A local energy with a node for a quadratic-plus-sextic potential on the line

(a) A particle on the line has H = −d²/dx² + V with V = x⁶/4 + 4x² (ħ²/2m = 1). E₀ < E₁ < … are its levels among odd states. Bound the excited level E₁.
(b) As in (a), with V = x⁶ + 4x².
(c) As in (a), with V = 2x⁶ + 4x².

Bounds are rounded outwards (lower ones down, upper ones up). Gaps and percentages come from the rounded numbers as printed.

(a) Writing ψ = xf(|x|) makes f a radial function in 3 dimensions, with ∇²f = f″ + 2f′/x and weight x². Below, x stands for |x|.

Let ξ = P exp(−∫W dx) have one node in x > 0. States that vanish at ξ's node form a subspace of codimension one, on which Barta's argument works on each side, so E₁ ≥ inf U with U = Hξ/ξ = V + div W − W² + (2WP′ − ∇²P)/P and div W = W′ + 2W/x. W is chosen to cancel the pole, and primes mean d/dx.

Take P = x² − 2/3 and W = 9x/4. Then
  2WP′ − ∇²P = 9x² − 6 = 9(x² − 2/3)
  V + div W − W² = x⁶/4 − 17x²/16 + 27/4
  U = x⁶/4 − 17x²/16 + 63/4
  U − 119/8 = x⁶/4 − 17x²/16 + 7/8 = (x² − 1)²(x²/4 + 7/64) + (25/64)(x² − 7/5)² ≥ 0
so E₁ ≥ 119/8 > 14.87.

Upper bound. The eigenvalues of H on any two-dimensional subspace, its Ritz values, lie above E₀ and E₁ in turn. Take φ = e^(−5x²/4) and the orthogonal χ = (x² − 3/5)φ. Matrix elements are taken as (g, Hh) = ∫(g′h′ + Vgh). Averaging over the normalized φ², ⟨xⁿ⁺²⟩/⟨xⁿ⟩ = (n + 3)/5, so ⟨x²⟩ = 3/5, ⟨x⁴⟩ = 3/5, ⟨x⁶⟩ = 21/25, ⟨x⁸⟩ = 189/125 and ⟨x¹⁰⟩ = 2079/625. Then
  (φ, Hφ) = ⟨x⁶/4 + 41x²/4⟩ = 21/100 + 123/20 = 159/25
  (φ, Hχ) = ⟨x⁸/4 − 3x⁶/20 + 41x⁴/4 − 223x²/20⟩ = 189/500 − 63/500 + 123/20 − 669/100 = −36/125
  (χ, Hχ) = ⟨x¹⁰/4 − 3x⁸/10 + 517x⁶/50 − 223x⁴/10 + 1369x²/100⟩ = 2079/2500 − 567/1250 + 10857/1250 − 669/50 + 4107/500 = 2436/625
  ‖χ‖² = ⟨x⁴ − 6x²/5 + 9/25⟩ = 3/5 − 18/25 + 9/25 = 6/25
The Ritz values solve (E − 159/25)(E − 406/25) = 216/625, so E₀ ≤ 113/10 − √((247/50)² + 216/625) < 6.33 and E₁ ≤ 113/10 + √((247/50)² + 216/625) < 16.28.

So 14.87 ≤ E₁ ≤ 16.28, a gap of 14% of the spacing E₁ − E₀ (9.83). Numerically (uncertified) E₁ ≈ 16.138. On the same scale the lower bound misses it by 13%, and the upper by 1.4%.

(b) Take P = x² − 1/2 and W = 3x. Then
  2WP′ − ∇²P = 12x² − 6 = 12(x² − 1/2)
  V + div W − W² = x⁶ − 5x² + 9
  U = x⁶ − 5x² + 21
  U − 83/5 = x⁶ − 5x² + 22/5 = x²(x² − 3/2)² + 3(x² − 29/24)² + 19/960 ≥ 0
so E₁ ≥ 83/5 = 16.6.

Upper bound. Take φ = e^(−7x²/4) and the orthogonal χ = (x² − 3/7)φ. Averaging over the normalized φ², ⟨xⁿ⁺²⟩/⟨xⁿ⟩ = (n + 3)/7, so ⟨x²⟩ = 3/7, ⟨x⁴⟩ = 15/49, ⟨x⁶⟩ = 15/49, ⟨x⁸⟩ = 135/343 and ⟨x¹⁰⟩ = 1485/2401. Then
  (φ, Hφ) = ⟨x⁶ + 65x²/4⟩ = 15/49 + 195/28 = 1425/196
  (φ, Hχ) = ⟨x⁸ − 3x⁶/7 + 65x⁴/4 − 391x²/28⟩ = 135/343 − 45/343 + 975/196 − 1173/196 = −513/686
  (χ, Hχ) = ⟨x¹⁰ − 6x⁸/7 + 3221x⁶/196 − 391x⁴/14 + 2545x²/196⟩ = 1485/2401 − 810/2401 + 48315/9604 − 5865/686 + 7635/1372 = 11175/4802
  ‖χ‖² = ⟨x⁴ − 6x²/7 + 9/49⟩ = 15/49 − 18/49 + 9/49 = 6/49
The Ritz values solve (E − 1425/196)(E − 3725/196) = 87723/19208, so E₀ ≤ 2575/196 − √((575/98)² + 87723/19208) < 6.90 and E₁ ≤ 2575/196 + √((575/98)² + 87723/19208) < 19.39.

So 16.60 ≤ E₁ ≤ 19.39, a gap of 23% of the spacing E₁ − E₀ (12.2). Numerically (uncertified) E₁ ≈ 19.040. On the same scale the lower bound misses it by 20%, and the upper by 2.9%.

(c) Take P = x² − 1/2 and W = 3x. Then
  2WP′ − ∇²P = 12x² − 6 = 12(x² − 1/2)
  V + div W − W² = 2x⁶ − 5x² + 9
  U = 2x⁶ − 5x² + 21
  U − 143/8 = 2x⁶ − 5x² + 25/8 = (x² − 1)²(2x² + 2) + 2(x² − 3/4)² ≥ 0
so E₁ ≥ 143/8 > 17.87.

Upper bound. Take φ = e^(−2x²) and the orthogonal χ = (x² − 3/8)φ. Averaging over the normalized φ², ⟨xⁿ⁺²⟩/⟨xⁿ⟩ = (n + 3)/8, so ⟨x²⟩ = 3/8, ⟨x⁴⟩ = 15/64, ⟨x⁶⟩ = 105/512, ⟨x⁸⟩ = 945/4096 and ⟨x¹⁰⟩ = 10395/32768. Then
  (φ, Hφ) = ⟨2x⁶ + 20x²⟩ = 105/256 + 15/2 = 2025/256
  (φ, Hχ) = ⟨2x⁸ − 3x⁶/4 + 20x⁴ − 31x²/2⟩ = 945/2048 − 315/2048 + 75/16 − 93/16 = −837/1024
  (χ, Hχ) = ⟨2x¹⁰ − 3x⁸/2 + 649x⁶/32 − 31x⁴ + 205x²/16⟩ = 10395/16384 − 2835/8192 + 68145/16384 − 465/64 + 615/128 = 16275/8192
  ‖χ‖² = ⟨x⁴ − 3x²/4 + 9/64⟩ = 15/64 − 9/32 + 9/64 = 3/32
The Ritz values solve (E − 2025/256)(E − 5425/256) = 233523/32768, so E₀ ≤ 3725/256 − √((425/64)² + 233523/32768) < 7.40 and E₁ ≤ 3725/256 + √((425/64)² + 233523/32768) < 21.71.

So 17.87 ≤ E₁ ≤ 21.71, a gap of 28% of the spacing E₁ − E₀ (13.9). Numerically (uncertified) E₁ ≈ 21.251. On the same scale the lower bound misses it by 24%, and the upper by 3.3%.